Gap at charge neutrality of a Dirac cone in a centred rectangular superlattice with plane group c2mm

In the infinite plane, H = σ·p + U + mσz with p = −i∇ and

U = C₁ + 0.6 C₂
m = 0.3
C₁ = cos x cos y
C₂ = cos 2x

The coordinates are the phases of the reciprocal basis vectors b₁ and b₂, the second anticlockwise of the first, and energies are in units of ħ|b₁| times the cone's velocity. Reciprocal vectors G = (h, j) have integer entries with h + j even, and |G|² = h² + 2j². Number the bands in order as …, −1, 1, …, continuing from the bare cones. Bound Δ = min E₁(k) − max E₋₁(k).

Bounds, including those on ‖W‖ and |k| below, are rounded outwards (lower ones down, upper ones up). Percentages and bounds on Δ come from the printed numbers.

Subdivision and term-by-term estimates bound the two entries of W = U + mσz: −0.51 ≤ 0.3 + C₁ + 0.6 C₂ ≤ 1.9 and −1.11 ≤ −0.3 + C₁ + 0.6 C₂ ≤ 1.3. So ‖W‖ ≤ 1.9.

H has no lowest level, so a truncated matrix A gives no bound by itself. In the window |E| < 1, and for |k| ≤ 1.061, an omitted wave keeps a margin d = |G| − 1.061 − 1.9 − 1. If every d is positive, the omitted block of H − E has an inverse between ±1/d, even while W is being switched on. So by the Schur complement, with N states kept, bands −1 and 1 lie between levels N/2 and N/2 + 1 of A − R and the same levels of A + R, where R = Σ W|p⟩⟨p|W/d over the omitted states. A bound counts only if it falls inside the window. Where a coarse search puts the edges:

states | least d | E₋₁ at Γ, in A | certified | E₁ at Γ, in A | certified
18 | (√11 − 1.061) − 2.9 ≈ −0.64 | −0.1903 | no bound | 0.2621 | no bound
46 | (√24 − 1.061) − 2.9 ≈ 0.94 | −0.1789 | [−0.1801, −0.1775] | 0.2608 | [0.2602, 0.2614]
86 | (√43 − 1.061) − 2.9 ≈ 2.60 | −0.17863 | [−0.17864, −0.17861] | 0.26077 | [0.26076, 0.26078]

In A, E₋₁ is too low with 18 or 46 states, and E₁ is too high with 18 states. The lattice's symmetries, with the spin turned to match and time reversed for each reflection, leave 1/4 of the zone, a quadrilateral with corners Γ = (0, 0), (1, 0), (1, 1/4) and (0, 3/4).

k | bare cones | E₋₁ | E₁
Γ | 0, 0 | [−0.179, −0.178] | [0.260, 0.261]
(1/2, 1/2) | −0.87, 0.87 | [−0.623, −0.622] | [0.759, 0.760]
(1, 0) | −1.00, 1.00 | [−0.698, −0.697] | [0.865, 0.866]
(1, 1/4) | −1.06, 1.06 | [−0.690, −0.689] | [0.798, 0.799]

A is affine in k. On a triangle, the top Ritz value of A + R in the centre's states up to band −1 is convex, and so greatest at a corner. Six triangles give E₋₁ ≤ −0.048:

corners | top Ritz value there
Γ, (1/2, 1/8), (1/2, 1/2) | −0.060, −0.422, −0.588
Γ, (1/2, 1/2), (0, 3/8) | −0.061, −0.588, −0.410
Γ, (1, 0), (1/2, 1/8) | −0.048, −0.657, −0.443
(0, 3/8), (1/2, 1/2), (0, 3/4) | −0.423, −0.574, −0.653
(1/2, 1/8), (1, 0), (1, 1/4) | −0.437, −0.681, −0.674
(1/2, 1/8), (1, 1/4), (1/2, 1/2) | −0.435, −0.654, −0.574

For E₁, add to A − R a large multiple of the projector on the centre's states up to band −1. By its rank, the least eigenvalue is still at most the level that bounds E₁. That is concave, and so least at a corner. Six triangles give E₁ ≥ 0.127:

corners | least eigenvalue there
Γ, (1/2, 1/8), (1/2, 1/2) | 0.139, 0.515, 0.716
Γ, (1/2, 1/2), (0, 3/8) | 0.140, 0.717, 0.494
Γ, (1, 0), (1/2, 1/8) | 0.127, 0.818, 0.536
(0, 3/8), (1/2, 1/2), (0, 3/4) | 0.507, 0.707, 0.748
(1/2, 1/8), (1, 0), (1, 1/4) | 0.530, 0.846, 0.779
(1/2, 1/8), (1, 1/4), (1/2, 1/2) | 0.527, 0.751, 0.706

Conversely, E₋₁ ≥ −0.178633 at Γ and E₁ ≤ 0.260771 there too, so Δ ≤ 0.439404. The slack is the distance to that, as a share of its size. Now bisect the worst cell repeatedly, each half keeping its parent's bound if that is better.

triangles | max E₋₁ ≤ | min E₁ ≥ | Δ ≥ | slack | time
6 + 6 | −0.048 | 0.127 | 0.175 | 60% | 0.2 s
24 + 24 | −0.171 | 0.253 | 0.424 | 3.5% | 0.8 s
100 + 100 | −0.178619 | 0.260766 | 0.439385 | 0.0043% | 3.0 s

So 0.439385 ≤ Δ ≤ 0.439404. Discarding the cells whose bounds rule them out puts the maximum within 0.0042 of Γ and the minimum within 0.0042 of Γ, up to symmetry.